Smearing bounds for an electron gas in three bands

Point charges Z fill space on a rigid background of charge density −3/(4πr_s³), with Coulomb forces, in Hartree units. We bound the ground-state energy per particle, ε, at r_s = 0.15, 1.5, 15 and 30.

Species | Fixed share | Z | Mass | Statistics
A | 0.1 | 1 | 1 | Fermi, four flavours
B | 0.6 | 1 | 3 | Fermi, eight flavours
C | 0.3 | 1 | 4 | Fermi, twelve flavours

Bounds are rounded outwards (lower ones down, upper ones up), and each species' trial energy is rounded up. Gaps come from the printed numbers.

Following Lieb and Narnhofer, smear each charge over a radius R, with a share Q(y) of it within yR. By Newton's theorem that lowers the repulsion, and with the self-energies Z²α/R added the electrostatic energy is positive. Here α = (1 + ∫₀¹Q²/y² dy)/2. The background costs ZβR²/(2r_s³) more, with β = ∫₀¹y² dQ. The best R = r_s∛(Zα/β) bounds the potential energy by −cZ^(5/3)/r_s, where c = (3/2)∛(α²β).

(a) The density ∝ (1 + 5y³)(1 − y³)/y² has Q = (7/9)y + (7/9)y⁴ − (5/9)y⁷, so Q²/y² = 49/81 + (98/81)y³ − (7/27)y⁶ − (70/81)y⁹ + (25/81)y¹². Then 2α = 1 + 49/81 + 49/162 − 1/27 − 7/81 + 25/1053 = 47/26, and β = 7/27 + 14/27 − 35/81 = 28/81. So ∛(α/β) = 1.378 and c ≤ 0.9842.

(b) The density ∝ y³(1 + 4y³) has Q = (3/11)y⁶ + (8/11)y⁹, so Q²/y² = (9/121)y¹⁰ + (48/121)y¹³ + (64/121)y¹⁶. Then 2α = 1 + 9/1331 + 24/847 + 64/2057 = 168876/158389, and β = 9/44 + 72/121 = 387/484. So ∛(α/β) = 0.8736 and c ≤ 0.9154.

(c) The density ∝ y³(1 + y²)(1 − y³) has Q = (132/71)y⁶ + (99/71)y⁸ − (88/71)y⁹ − (72/71)y¹¹, so Q²/y² = (17424/5041)y¹⁰ + (26136/5041)y¹² − (23232/5041)y¹³ + (9801/5041)y¹⁴ − (36432/5041)y¹⁵ + (7744/5041)y¹⁶ − (14256/5041)y¹⁷ + (12672/5041)y¹⁸ + (5184/5041)y²⁰. Then 2α = 1 + 1584/5041 + 26136/65533 − 11616/35287 + 3267/25205 − 2277/5041 + 7744/85697 − 792/5041 + 12672/95779 + 1728/35287 = 871468191/740850565, and β = 99/71 + 396/355 − 72/71 − 792/923 = 2943/4615. So ∛(α/β) = 0.9734 and c ≤ 0.9064.

The uniform ball has α = β = 3/5 and c = 9/10, the best of these. Ideal Fermi seas bound the kinetic energy by (0.1 × 0.14996 + 0.6 × 0.10398 + 0.3 × 0.037491)/r_s² = 0.088631/r_s². From above, fermions take the best of a Fermi sea, a polarized one and a polarized determinant of Gaussians on a bcc lattice. The species are either mixed but independent, or apart in neutral domains, and the table has each one's energy per particle.

r_s | 0.15 | 1.5 | 15 | 30
ε ≥, (a) | −2.623 | −0.6168 | −0.06522 | −0.03271
ε ≥, (b) | −2.164 | −0.5709 | −0.06064 | −0.03042
ε ≥, (c) | −2.104 | −0.5649 | −0.06004 | −0.03012
ε ≥, uniform balls | −2.061 | −0.5607 | −0.05961 | −0.02991
A mixed | 5.540 (sea) | −0.0458 (sea) | −0.01956 (crystal) | −0.01097 (crystal)
B mixed | 2.999 (sea) | −0.1397 (polarized) | −0.03877 (crystal) | −0.02109 (crystal)
C mixed | 0.542 (sea) | −0.1776 (crystal) | −0.03291 (crystal) | −0.01749 (crystal)
ε ≤, mixed | 2.516 | −0.1416 | −0.03509 | −0.01899
A apart | 28.513 (sea) | 0.0670 (sea) | −0.03405 (crystal) | −0.02074 (crystal)
B apart | 4.573 (sea) | −0.1274 (sea) | −0.04482 (crystal) | −0.02459 (crystal)
C apart | 2.038 (sea) | −0.1899 (polarized) | −0.04681 (crystal) | −0.02529 (crystal)
ε ≤, apart | 6.207 | −0.1267 | −0.04434 | −0.02441
best gap/(0.9/r_s) | 76% | 70% | 25% | 18%